Casimir bounds for Fe₈Ni as a 9-site fragment of the square lattice

Sites 1, 2, 4…9 are Fe³⁺ (s = 5/2); site 3 is Ni²⁺ (s = 1). H = Σ J Sᵢ·Sⱼ over 10 bonds (model values, cm⁻¹):
J = 30 on 1–3, 2–3, 3–4, 3–5
J = 10 on 4–6, 5–6, 6–7, 6–8, 7–9, 8–9
Bound E₀, the lowest of its 5,038,848 energies, by splitting H into solvable pieces.

Bounds are rounded outwards (lower ones down, upper ones up). Gaps, the slack and its shares come from the printed numbers.

If H is a sum of pieces, E₀ is at least the sum of their lowest eigenvalues. S(A) sums the spins on the sites A, so S(A)² = Σ s(s+1) + 2Σ Sᵢ·Sⱼ. Two such spins of sizes a and b, coupled to c (written a ⊗ b → c), have S(A)·S(B) = [c(c+1) − a(a+1) − b(b+1)]/2. Images are under the 8 symmetries generated by (7 8), (4 5) and (1 2).

Minimizing each bond, E₀ ≥ −4×30×1×(5/2 + 1) − 6×10×(5/2)×(5/2 + 1) = −945. That would need S₆·S(4,5,7,8) = −4×8.75 = −35, below its minimum −27.5.

A star is a site with some of its neighbours. A linear program shares the couplings among stars:
  30 S₃·S(1,2,4,5) ≥ −30×1×(10 + 1) = −330
  10 S₆·S(4,5,7,8) ≥ −10×(5/2)×(10 + 1) = −275
  10 S₉·S(7,8) ≥ −10×(5/2)×(5 + 1) = −150
So E₀ ≥ −330 − 275 − 150 = −755. Bicliques such as S(3,6)·S(4,5) gain nothing.

Any state's mean energy bounds E₀ from above. A collinear state with 3, 6, 9 down satisfies every bond and gives −4×75 − 6×62.5 = −675. In a coupled state Sᵢ acts as gᵢS(A) (projection theorem), with g = 1 at first. Joining A to B adds the energy K times the product S(A)·S(B), where K = Σ J gᵢgⱼ over the bonds between them:
  Align S(1,2) to 5: g = 1/2.
  Align S(4,5) to 5: g = 1/2.
  Align S(7,8) to 5: g = 1/2.
  S(7,8) with S₉, 5 ⊗ 5/2 → 5/2: product (8.75 − 30 − 8.75)/2 = −15, K = 2×10×(1/2) = 10, energy −150; g scales by (30 − 15)/8.75 = 12/7 and −5/7.
  S(4,5) with S(7,8,9), 5 ⊗ 5/2 → 15/2: product (63.75 − 30 − 8.75)/2 = 12.5, K = 0, energy 0; g scales by (30 + 12.5)/63.75 = 2/3 and 1/3.
  S(4,5,7,8,9) with S₆, 15/2 ⊗ 5/2 → 5: product (30 − 63.75 − 8.75)/2 = −21.25, K = 2×10×(1/3) + 2×10×(2/7) = 260/21, energy −5525/21; g scales by (63.75 − 21.25)/30 = 17/12 and −5/12.
  S(1,2) with S(4…9), 5 ⊗ 5 → 10: product (110 − 30 − 30)/2 = 25, K = 0, energy 0; g scales by 1/2 and 1/2.
  S(1,2,4…9) with S₃, 10 ⊗ 1 → 9: product (90 − 110 − 2)/2 = −11, K = 2×30×(1/4) + 2×30×(17/72) = 175/6, energy −1925/6.
So E₀ ≤ −150 − 5525/21 − 1925/6 = −10275/14, with S = 9.

method | certified E₀ | relative gap to −746.76
10 bonds | ≥ −945.00 | 27%
+ 27 stars | ≥ −755.00 | 1.1%
+ 2 bicliques | ≥ −755.00 | 1.1%
+ mixtures of S(A)², S(B)², S(A)·S(B) (0.3 s) | ≥ −755.00 | 1.1%
SDP, ⟨O†O⟩ ≥ 0 for O linear in the spins (18 moments, <0.1 s) | ≥ −1027.00 | 38%
SDP, O quadratic (237 moments, 0.2 s) | ≥ −747.08 | 0.043%
collinear | ≤ −675.00 | 9.6%
coupled | ≤ −733.92 | 1.7%
matrix-product state (36 multiplets kept, S = 9, 1 s) | ≤ −746.76 | 0

Uncertified ⟨Sᵢ·Sⱼ⟩, averaged over images, in the matrix-product state (coupled state in brackets): −2.75 (−2.75) on 1–3, −2.72 (−2.60) on 3–4, −6.78 (−7.08) on 4–6, −6.76 (−6.07) on 6–7, −7.38 (−7.50) on 7–9. The last split's slack, −746.76 + 755 = 8.24, divides among its pieces by how far their means in that state (from unrounded correlations) exceed their minima:
piece | mean | minimum | share with images
10 S₆·S(4,5,7,8) | −270.76 | −275 | 51%
10 S₉·S(7,8) | −147.6 | −150 | 29%
30 S₃·S(1,2,4,5) | −328.4 | −330 | 19%
Rounding makes the shares total 99%.